Gap of a valence-bond solid of spins 3/2, 1 and 2

An infinite chain repeats the sites A, B, C, D, E, of spins 3/2, 1, 1, 3/2, 2. H = Σhᵢ has P(5/2) on AB, 2P(2) on BC, 4P(5/2) on CD, P(5/2) + P(7/2) on DE and 4P(5/2) + 4P(7/2) on EA, where P(J) projects two neighbours on total spin J. Bound the bulk gap Δ.

All bounds are rounded outwards (lower ones down, upper ones up). The percentage width comes from the printed bounds, as does the percentage after “at least”, which is rounded down.

The ground state Ω has n = 1, 1, 1, 2, 2 spin-½ singlets on AB, BC, CD, DE, EA, which caps J at 3/2, 1, 3/2, 3/2, 3/2, and is unique by the AKLT argument. With x = Sᵢ·Sᵢ₊₁:
AB: J = 1/2, 3/2, 5/2 has x = −5/2, −1, 3/2, so h = (2x + 5)(x + 1)/20
BC: J = 0, 1, 2 has x = −2, −1, 1, so h = (x + 2)(x + 1)/3
CD: J = 1/2, 3/2, 5/2 has x = −5/2, −1, 3/2, so h = (2x + 5)(x + 1)/5
DE: J = 1/2, 3/2, 5/2, 7/2 has x = −9/2, −3, −1/2, 3, so h = −(2x + 9)(x + 3)(x − 4)/90
EA: J = 1/2, 3/2, 5/2, 7/2 has x = −9/2, −3, −1/2, 3, so h = −2(2x + 9)(x + 3)(x − 4)/45

Upper bounds. The single mode ΣuᵢSᵢᶻΩ is orthogonal to Ω. Sᵢᶻ raises a bond's total spin J by at most 1, so the bond costs K|uᵢ − uᵢ₊₁|², with K the product of the top J's probability, the mean squared matrix element and the first penalty. Correlations are ⟨SᵢᶻSⱼᶻ⟩ = (Sᵢ+1)(Sⱼ+1)/3 times −n/(n+2) for each bond between.
bond | J: probability | squared element | K | −n/(n+2)
AB | 1/2: 4/9, 3/2: 5/9 | 3/2 → 5/2: 3/10 | 1/6 | −1/3
BC | 0: 1/3, 1: 2/3 | 1 → 2: 5/18 | 10/27 | −1/3
CD | 1/2: 4/9, 3/2: 5/9 | 3/2 → 5/2: 3/10 | 2/3 | −1/3
DE | 1/2: 1/2, 3/2: 1/2 | 3/2 → 5/2: 7/10 | 7/20 | −1/2
EA | 1/2: 1/2, 3/2: 1/2 | 3/2 → 5/2: 7/10 | 7/5 | −1/2
For uᵢ = (−1)ⁱ a cell has energy 319/27 and squared norm 2029/107, so Δ ≤ 0.624. Multiplying uᵢ by 0, 6, −4, 5, 1 on A, B, C, D, E changes these to 598/27 and 73343/1284, so Δ ≤ 0.388. Optimizing a plane wave that alters Ω's matrix-product tensors on 1, 2, 3, 4 sites (17, 57, 180, 614 parameters, 1 s) gives Δ ≤ 0.387, 0.3524, 0.3506, 0.3503 at a phase per cell of π. On 3 sites, waves with Sᶻ = 0, 1, 2 give 0.3506, 0.3506, 0.835.

On three sites the penalized spins of the two bonds overlap by 6j symbols. The lowest sectors of h₁ + h₂ with several states in which both bonds can be penalized:
sites | total spin | bond spins | overlaps | least nonzero level
ABC | 3/2 | 5/2 × 2 | [[√5/10]] | 10E² − 30E + 19 = 0, E = (15 − √35)/10
ABC | 5/2 | 5/2 × 2 | [[√30/10]] | 5E² − 15E + 7 = 0, E = (15 − √85)/10
BCD | 3/2 | 2 × 5/2 | [[√5/10]] | 5E² − 30E + 38 = 0, E = (15 − √35)/5
BCD | 5/2 | 2 × 5/2 | [[√30/10]] | 5E² − 30E + 28 = 0, E = (15 − √85)/5
CDE | 3/2 | 5/2 × 5/2 | [[3/10]] | 25E² − 125E + 91 = 0, E = (25 − 3√29)/10
CDE | 5/2 | 5/2 × 5/2,7/2 | [[6√14/35,1/√35]] | (E − 1)(25E² − 125E + 56) = 0, E = (25 − √401)/10
CDE | 7/2 | 5/2 × 5/2,7/2 | [[3√105/35,2√70/35]] | 1
DEA | 1 | 5/2 × 5/2 | [[3/10]] | 25E² − 125E + 91 = 0, E = (25 − 3√29)/10
DEA | 2 | 5/2,7/2 × 5/2,7/2 | [[47/70,4√3/35], [4√3/35,1/35]] | 625E⁴ − 6250E³ + 19300E² − 18375E + 4704 = 0, E = 0.4103
DEA | 3 | 5/2,7/2 × 5/2,7/2 | [[23/35,6√10/35], [6√10/35,1/7]] | (E − 5)(25E² − 125E + 96) = 0, E = (25 − √241)/10
EAB | 3/2 | 5/2 × 5/2 | [[3/10]] | 25E² − 125E + 91 = 0, E = (25 − 3√29)/10
EAB | 5/2 | 5/2,7/2 × 5/2 | [[6√14/35], [1/√35]] | (E − 4)(25E² − 125E + 56) = 0, E = (25 − √401)/10
EAB | 7/2 | 5/2,7/2 × 5/2 | [[3√105/35], [2√70/35]] | 4
Over all sectors, listed or not, the nonzero levels are at least 0.578 on ABC; 1.156 on BCD; 0.4975 on CDE and EAB; 0.4102 on DEA. As H² ≥ Σ(hᵢ + hᵢ₊₁)² − Σhᵢ², and h² is at most its largest weight times h, H² ≥ γH holds with γ, set by EA, equal to 0.4102 + 0.4975 − 4, which is not positive.

Lower bounds. Let εₘ be the least nonzero level of m consecutive terms with open ends. Terms more than 1 apart commute, so their products are ≥ 0, and ‖h‖ ≤ 4. Squaring the block and adding its translates, as Knabe did, then gives Δ ≥ (mεₘ − 4)/(m − 1), which no length below makes positive. More flexibly, a semidefinite program makes Σᵢⱼhᵢhⱼ/(m − |i − j|) − γΣhᵢ/m + Y⊗1 − 1⊗Y ≥ 0 on the block, where Y acts on the excited states of m − 1 terms, within each total spin. Over all translates Y cancels and only distant products are missing, so H² ≥ γH and Δ ≥ γ.
m | largest matrix | εₘ ≥ | its total spin and sites | unknowns in Y | γ | seconds
2 | 4 | 0.4102 | 2, DEA | 7 | fails (≈ −0.47) | 0.04
3 | 10 | 0.3805 | 2, CDEA | 67 | 0.254 | 0.2
4 | 27 | 0.3643 | 2, CDEAB | 602 | 0.3408 | 0.5
5 | 101 | 0.3595 | 2, CDEABC | 5836 | 0.3489 | 35
6 | 357 | 0.3601 | 1/2, CDEABCD | – | not run | 1

What mattered at m = 4. Each version of that inequality is limited by a worst block state (uncertified), whose products at distance 0, 1, … add up to about the best γ, in units of its energy. With Y = 0 it has 6, 59, 14, 21% of its energy on successive terms, whereas Y forces equal shares, on average over where the block starts.
version | % of its energy in the leading parts of h | products by distance | γ
Y = 0 | DE(5/2): 58, AB(5/2): 21, EA(5/2): 13, CD(5/2): 6, the rest: 2 | 1.5811, −1.7161, 0.1930, 0.0033 | 0.0613
no products beyond distance 1 | DE(5/2): 45, AB(5/2): 28, EA(5/2): 13, CD(5/2): 6, the rest: 8 | 1.6350, −1.6240 | 0.0110
full | DE(5/2): 53, AB(5/2): 27, EA(5/2): 10, BC(2): 5, the rest: 5 | 1.494, −1.298, 0.141, 0.004 | 0.3408

So 0.3489 ≤ Δ ≤ 0.3503, a width of 0.40% of the upper bound. The bound from the best explicit u above is too high by at least 10%.